Entropy of a four-colour plaquette model on the square lattice

Each site of the infinite square lattice has one of the colours a, b, c, d. Counting the distinct colours in it, each 2×2 block has Boltzmann weight 1 with two colours or four colours; and is otherwise forbidden. Bound κ = lim Z^(1/N), where Z sums these weights on a rectangle of N sites with free boundaries. The entropy per site is ln κ.

Bounds are rounded outwards (lower ones down, upper ones up). Gaps and percentages come from the printed numbers.

Let λₙ and μₙ be the growth factors of Z per row on an open strip and on a cylinder, with rows of n sites. Building Z column by column instead uses a matrix S that is symmetric, because the weights are mirror symmetric. Rayleigh's principle for S, with half of a strip as trial vector, gives κ^(n−m) ≥ λₙ/λₘ for odd m < n, and tr Sⁿ gives κⁿ ≤ μₙ for even n (Calkin–Wilf).

Each growth factor is the top eigenvalue of a transfer matrix T. Rows equivalent under spatial symmetry or any permutation of the states form one class. Entry (i, j) sums the weights of all rows of class j that can follow one of class i. Rows that are forbidden, or that nothing can follow, are left out.

Strip of 1, on a alone: λ₁ = 4.
Strip of 2, on aa, ab: T = [3 6; 2 4], so λ₂ = 7. Closing it changes nothing, so μ₂ = λ₂.
Strip of 3, on aaa, aab, aba, abc: T = [3 6 6 6; 1 7 2 4; 2 4 4 0; 1 4 0 4] maps (17, 11, 9, 7) to (213, 140, 114, 89), so 213/17 ≤ λ₃ ≤ 140/11. Numerically, λ₃ ≈ 12.679.
Cylinder of 3, on aaa, aab, abc: T = [3 9 0; 1 7 0; 0 0 4] has the characteristic factor x² − 10x + 12, so μ₃ = 5 + √13 ≈ 8.6056.
Strip of 4, on aaaa, aaab, aaba, aabb, aabc, abab, abac, abba, abbc, abca, abcd: T = [3 6 6 0 12 6 12 3 0 0 0; 1 4 5 3 4 2 6 1 2 2 2; 1 5 5 1 2 2 4 2 2 0 0; 0 6 2 3 4 2 4 2 4 2 4; 1 2 1 1 6 0 2 1 3 2 2; 2 4 4 2 0 4 0 2 0 0 0; 1 3 2 1 2 0 4 0 2 0 0; 1 2 4 2 4 2 0 3 0 0 4; 0 2 2 2 6 0 4 0 3 2 0; 0 2 0 1 4 0 0 0 2 4 0; 0 2 0 2 4 0 0 2 0 0 4] maps (49, 32, 26, 31, 19, 23, 16, 23, 19, 11, 13) to (1122, 727, 602, 719, 444, 530, 368, 522, 435, 253, 300), so 522/23 ≤ λ₄ ≤ 444/19. Numerically, λ₄ ≈ 23.010.
Cylinder of 4, on aaaa, aaab, aabb, aabc, abab, abac, abcd: T = [3 12 0 0 6 12 0; 1 9 2 0 2 4 0; 0 4 5 0 2 0 4; 0 0 0 9 0 0 0; 2 8 4 0 4 0 0; 1 4 0 0 0 4 0; 0 0 4 0 0 0 4] has the characteristic factor x⁵ − 25x⁴ + 139x³ + 85x² − 664x − 144, so μ₄ ≈ 16.317.

Each eigenvalue lies between a Rayleigh quotient and the largest ratio (Tv)ᵢ/vᵢ of a positive vector (Collatz–Wielandt), and what follows uses those enclosures unrounded, or the exact values. The table takes the best m, and gives the least gap so far in ln κ over the entropy, Δ ≈ 0.61 per site. The time at n = 5 includes finding μ₅.
n | m | κ ≥ | κ ≤ | gap/Δ | time
2 | 1 | 1.7500 | 2.6458 | 68% | <0.01 s
3 | 1 | 1.7803 | – | 65% | <0.01 s
4 | 3 | 1.8148 | 2.0099 | 17% | <0.01 s
5 | 3 | 1.8182 | – | 16% | 0.02 s
6 | 5 | 1.8250 | 1.8970 | 6.3% | 0.06 s
7 | 5 | 1.8262 | – | 6.2% | 0.07 s
8 | 7 | 1.8290 | 1.8656 | 3.2% | 2 s
9 | 7 | 1.8296 | – | 3.2% | 2 s

The trial vector may also weight the states a, b, c, d along each side of the strip: (5, 5, 1, 1) lifts √(λ₅/λ₃) from 1.8182 to 1.8274.

Altogether 1.8296 ≤ κ ≤ 1.8656, so 0.604 ≤ ln κ ≤ 0.624. Averaging each interaction independently, like Pauling, gives κ ≈ 4 × 27/64 = 1.6875, whose logarithm lies 13% of Δ below the lower bound.